Quantum Max Cut on a triangle-free graph with 13 vertices and 17 edges

On 13 qubits, hᵢⱼ = (1 − SWAPᵢⱼ)/2 projects on a singlet. Bound the top eigenvalue λ of Σ hᵢⱼ over the 17 edges 1–2, 1–12, 2–3, 2–7, 2–10, 3–4, 4–5, 4–11, 5–6, 6–7, 6–12, 7–8, 8–9, 9–10, 9–13, 11–12, 12–13.

Bounds are rounded outwards (lower ones down, upper ones up). Percentages come from the printed bounds, and the share of λ that the matching achieves is rounded down.

Any state's score bounds λ from below. A maximum cut, {1,3,5,7,8,10,11,13} | {2,4,6,9,12}, misses 6–12, 7–8, and scores 15/2 as a product state. Singlets on the matching 2–10, 3–4, 5–6, 7–8, 9–13, 11–12 leave 1/4 on the other edges, and score 6 + 11/4 = 8.75.

From above, a star of d edges has Σh ≤ (d+1)/2, so the positive parts of 2⟨h⟩ − 1 form a fractional matching. Its dual, yᵢ + yⱼ ≥ 1 with y = 1 on {2,4,6,7,9,12} (0 elsewhere), gives λ ≤ (17 + 6)/2 = 11.5.

Squares of Hermitian operators are nonnegative, and expand by h² = h and {hᵢⱼ, hᵢₖ} = (hᵢⱼ + hᵢₖ − hⱼₖ)/2. Images are under (2 12)(3 13)(4 9)(5 8)(6 7)(10 11).
  (9 − 4(h₁,₂ + h₂,₃ + h₂,₁₀) − 2h₂,₇)² = 81 − 36(h₁,₂ + h₂,₃ + h₂,₁₀) − 20h₂,₇ − 8(h₁,₃ + h₁,₁₀ + h₃,₁₀) − 4(h₁,₇ + h₃,₇ + h₇,₁₀), weight 2, 2 images
  (2 − (h₃,₄ + h₄,₅ + h₄,₁₁))² = 4 − 2(h₃,₄ + h₄,₅ + h₄,₁₁) − 0.5(h₃,₅ + h₃,₁₁ + h₅,₁₁), weight 36, 2 images
  (4 − (h₂,₇ + h₆,₇) − 3h₇,₈)² = 16 − 5(h₂,₇ + h₆,₇) − 12h₇,₈ − 0.5h₂,₆ − 1.5(h₂,₈ + h₆,₈), weight 3, 2 images
  (7 − 2h₂,₇ − 3h₆,₇ − 5h₇,₈)² = 49 − 16h₂,₇ − 22.5h₆,₇ − 32.5h₇,₈ − 3h₂,₆ − 5h₂,₈ − 7.5h₆,₈, weight 1, 2 images
The weighted sum is ≥ 0, with constant 2×2×81 + 2×36×4 + 2×3×16 + 2×49 = 806. Dropping non-edges, each coefficient of −h should reach 72:
  1–2, 1–12: 2×36 = 72
  2–3, 12–13: 2×36 = 72
  2–7, 6–12: 2×20 + 3×5 + 16 = 71, short by 1 each
  2–10, 11–12: 2×36 = 72
  3–4, 9–13: 36×2 = 72
  4–5, 8–9: 36×2 = 72
  4–11, 9–10: 36×2 = 72
  5–6, 7–8: 3×12 + 32.5 = 68.5, short by 3.5 each
  6–7: 2×3×5 + 2×22.5 = 75
Since h ≤ 1, λ ≤ (806 + 9)/72 < 11.3195.

Diagonalization certifies 10.3029 ≤ λ ≤ 10.3030. Measured from the lower end, the stars are 12% off and these squares 9.9%. At level k of a hierarchy, a semidefinite program finds the best sum of squares of degree-k polynomials in Paulis or swaps:
  Pauli level 1 (42 moments): λ ≤ 15.2944, 48% off
  swap level 1 (1137 moments, 0.6 s): λ ≤ 10.6385, 3.3% off
  Pauli level 2 (1137 moments, 2 s): λ ≤ 10.4514, 1.4% off

Uncertified ⟨h⟩ at swap level 1 (in brackets, the top eigenstate), for one edge of each symmetry class: 0.64 (0.66) on 1–2, 0.64 (0.61) on 2–3, 0.44 (0.35) on 2–7, 0.60 (0.59) on 2–10, 0.69 (0.71) on 3–4, 0.56 (0.41) on 4–5, 0.66 (0.69) on 4–11, 0.80 (0.87) on 5–6, 0.59 (0.52) on 6–7.

By the printed squares alone, the matching achieves 8.75/11.3195 ≥ 77.3% of λ.